Delsarte–Yudin and Cohn–Woo three-point bounds for 95 particles on the sphere S¹⁰ with the Riesz repulsion 1/r⁸

N = 95 classical particles lie on the unit sphere in ℝ¹¹, and r is the chord between two. The energy E sums 1/r⁸ over all 4465 pairs, and E₀ is its minimum.

Bounds are rounded outwards (lower ones down, upper ones up). The percentages that pairs and triples leave or close come from the printed bounds.

With t = x·y = 1 − r²/2, a pair has f(t) = 1/(2 − 2t)⁴. The zonal polynomials of S¹⁰ are P₁ = t, P₂ = (11t² − 1)/10, P₃ = (13t³ − 3t)/10, P₄ = (65t⁴ − 26t² + 1)/40, P₅ = (17t⁵ − 10t³ + t)/8, … By the addition theorem, each structure factor S_k = 1 + (2/95) Σ_pairs P_k(t) is a sum of squares. For h = Σ c_k P_k,
E = 4512.5 c₀ − 47.5 h(1) + Σ_pairs (f − h) + 47.5 Σ_(k≥1) c_k S_k,
so E₀ ≥ 4512.5 c₀ − 47.5 h(1) if h ≤ f and c₁, c₂, … ≥ 0.

Where should h touch f? The uniform moments are ⟨t^j⟩ = 0, 1/11, 0, 3/143, 0, … If S₁ to S_m vanished, a particle's 94 partners would have Σ t^j = 95⟨t^j⟩ − 1 = −1, 84/11, −1, 142/143, −1, … up to j = m. Rule m, the Gauss or Radau quadrature for these sums, puts w partners at each root t of a polynomial. As f's derivatives are nonnegative, its Hermite interpolant there is an h ≤ f. Each has c_k ≥ 0, and proves E₀ ≥ 47.5 Σ w f. The last column is the rule's own 1 + Σ w P_(m+1)(t), which no real configuration can make negative. All entries are calculated from the unrounded t and w.
m | polynomial | t (w) | f(t) | lower bound | S_(m+1)
1 | 94t + 1 | −0.011 (94) | 0.05991 | 267 | −8.4
2 | (t + 1)(1023t − 73) | −1 (7.19), 0.071 (86.81) | 0.003906, 0.08404 | 347 | −8.0
3 | 913t² + 110t − 73 | −0.349 (38.94), 0.229 (55.06) | 0.01885, 0.1768 | 497.1 | −0.43
4 | (t + 1)(949t² + 74t − 73) | −1 (0.39), −0.319 (41.38), 0.241 (52.23) | 0.003906, 0.02064, 0.1884 | 508.0 | 1.1
At m = 5, 234t³ + 715t² + 56t − 55 has a root outside (−1, 1). Rule 4 has S₆ = 2.2, S₇ = 0.33, S₈ = 1.0, S₉ = 0.74, S₁₀ = 1.5, and nothing negative up to k = 18, so by duality those degrees add nothing.

For an explicit h of degree 4, round the nodes to −1, −0.3, −0.3, 0.25, 0.25 (doubled where h is tangent). Calculated unrounded and shown to 4 decimals, f's divided differences are
order 0: 0.0039, 0.0219, 0.0219, 0.1975, 0.1975
order 1: 0.0257, 0.0673, 0.3194, 1.0535
order 2: 0.0595, 0.4582, 1.3348
order 3: 0.319, 1.5938
order 4: 1.0198
h = 0.0039 + 0.0257(t + 1) + 0.0595(t + 1)(t + 0.3) + 0.319(t + 1)(t + 0.3)² + 1.0198(t + 1)(t + 0.3)²(t − 0.25)
= 0.0532 + 0.239t + 0.8656t² + 1.6957t³ + 1.0198t⁴
= 0.1533 + 0.6303 P₁ + 1.1578 P₂ + 1.3044 P₃ + 0.6276 P₄.
Here f − h = (t + 1)(t + 0.3)²(t − 0.25)² f⁽⁵⁾(ξ)/120 ≥ 0, h(1) = 3.8734 and E₀ ≥ 507.

Could real particles follow rule 4? Call its shells A, B, C. The polynomials ℓ_a = Σ ℓ_ak P_k that are 1 on shell a and 0 on the others are 0.0165 + 0.0923 P₁ + 1.0757 P₂, 0.3937 − 1.9897 P₁ − 2.3834 P₂, 0.5897 + 1.8974 P₁ + 1.3077 P₂. Sums of their products would be uniform averages, so a pair in shell c, at t, would carry 95 Σ ℓ_ak ℓ_bk P_k(t)/n_k − ℓ_a(1)δ_bc − ℓ_b(1)δ_ac triangles with the other sides a and b, where n_k = 1, 11, 65 counts harmonics. The table uses the unrounded t and ℓ, and takes each triangle on one of its sides.
ab on c | Gram determinant | count
AA on A | −4 | −0.725
AB on A | −1.74 | 2.437
AC on A | −0.576 | −2.324
BB on A | −0.407 | −11.16
BC on A | −0.006 | 50.107
CC on A | −0.232 | 4.446
BB on B | 0.63 | 11.877
BC on B | 0.787 | 28.611
CC on B | 0.745 | 23.148
CC on C | 0.854 | 32.854
The count is negative for AA on A, AC on A and BB on A. The count is positive, although a negative determinant forbids the triangle, for AB on A, BC on A and CC on A.

For three distinct particles x, y, z let u = x·y, v = x·z, p = y·z − uv and q = (1 − u²)(1 − v²). The zonal polynomials of the azimuths about x become Q₀ = 1, Q₁ = p, Q₂ = (10p² − q)/9, Q₃ = (4p³ − pq)/3, Q₄ = (56p⁴ − 24p²q + q²)/33, Q₅ = (224p⁵ − 140p³q + 15pq²)/99, … Averaged over triples, M_k[i, j] = 93⟨u^i v^j Q_k⟩ + ⟨u^(i+j) (1 − u²)^k⟩ is positive semidefinite, by the same addition theorem, and the Gram determinant requires q ≥ p². A semidefinite program adds this up to total degree D, and interval arithmetic verifies its bound.
D | moments | nearest shells t (w) with w > 0.06, uncertified | lower bound | seconds
8 | 40 | −1 (0.3), −0.77 (0.2), −0.32 (41.3), 0.24 (51.9), 0.4 (0.2) | 509.3 | 0.5
10 | 66 | −1 (0.2), −0.83 (0.4), −0.37 (12.6), −0.28 (29.4), 0.24 (51.4) | 511.2 | 1.4
12 | 101 | …, −0.92 (0.2), −0.54 (3.6), −0.29 (38.4), −0.02 (1.6), 0.25 (50.1) | 512.6 | 3.3
14 | 146 | …, −0.57 (2.1), −0.32 (32.9), −0.18 (7.9), 0.14 (4.6), 0.25 (46.3) | 513.6 | 12
16 | 203 | …, −0.45 (7.1), −0.28 (34.2), −0.06 (1.7), 0.22 (21.4), 0.27 (29.1) | 513.8 | 52

The best of 763 numerical descents has, numerically, 95 inequivalent sites, with t from −0.726 to 0.380. Its verified energy gives 513.8 ≤ E₀ ≤ 528.9. Pairs alone leave 4.0% of the upper bound. Triples close 6.2% of that at D = 8, 15.3% at D = 10, 22.0% at D = 12, 26.8% at D = 14 and 27.8% at D = 16, leaving 2.9%.

At D = 12 the gain over pairs (uncertified) falls to 33% without M₁, 52% without M₂ and 31% without M₃. It stays above 95% without any one of q ≥ p², M₀, M₄ and M₅. These tests don't cover the other constraints. At D = 16, S₁ to S₆ are 0.0012, 0.00036, 0.00024, 0.049, 1.2, 2.0 in the relaxed optimum and 3.7×10⁻⁵, 0.00077, 0.0081, 0.076, 1.5, 1.4 in the trial. On the trial, the certificate's slack comes from M₃ (37%), penalized triangles (34%), M₄ (15%), M₂ (7%) and smaller terms (7%). No pair's slack can exceed the gap, so interval bounds on it show that a ground state has every r ≥ 0.6.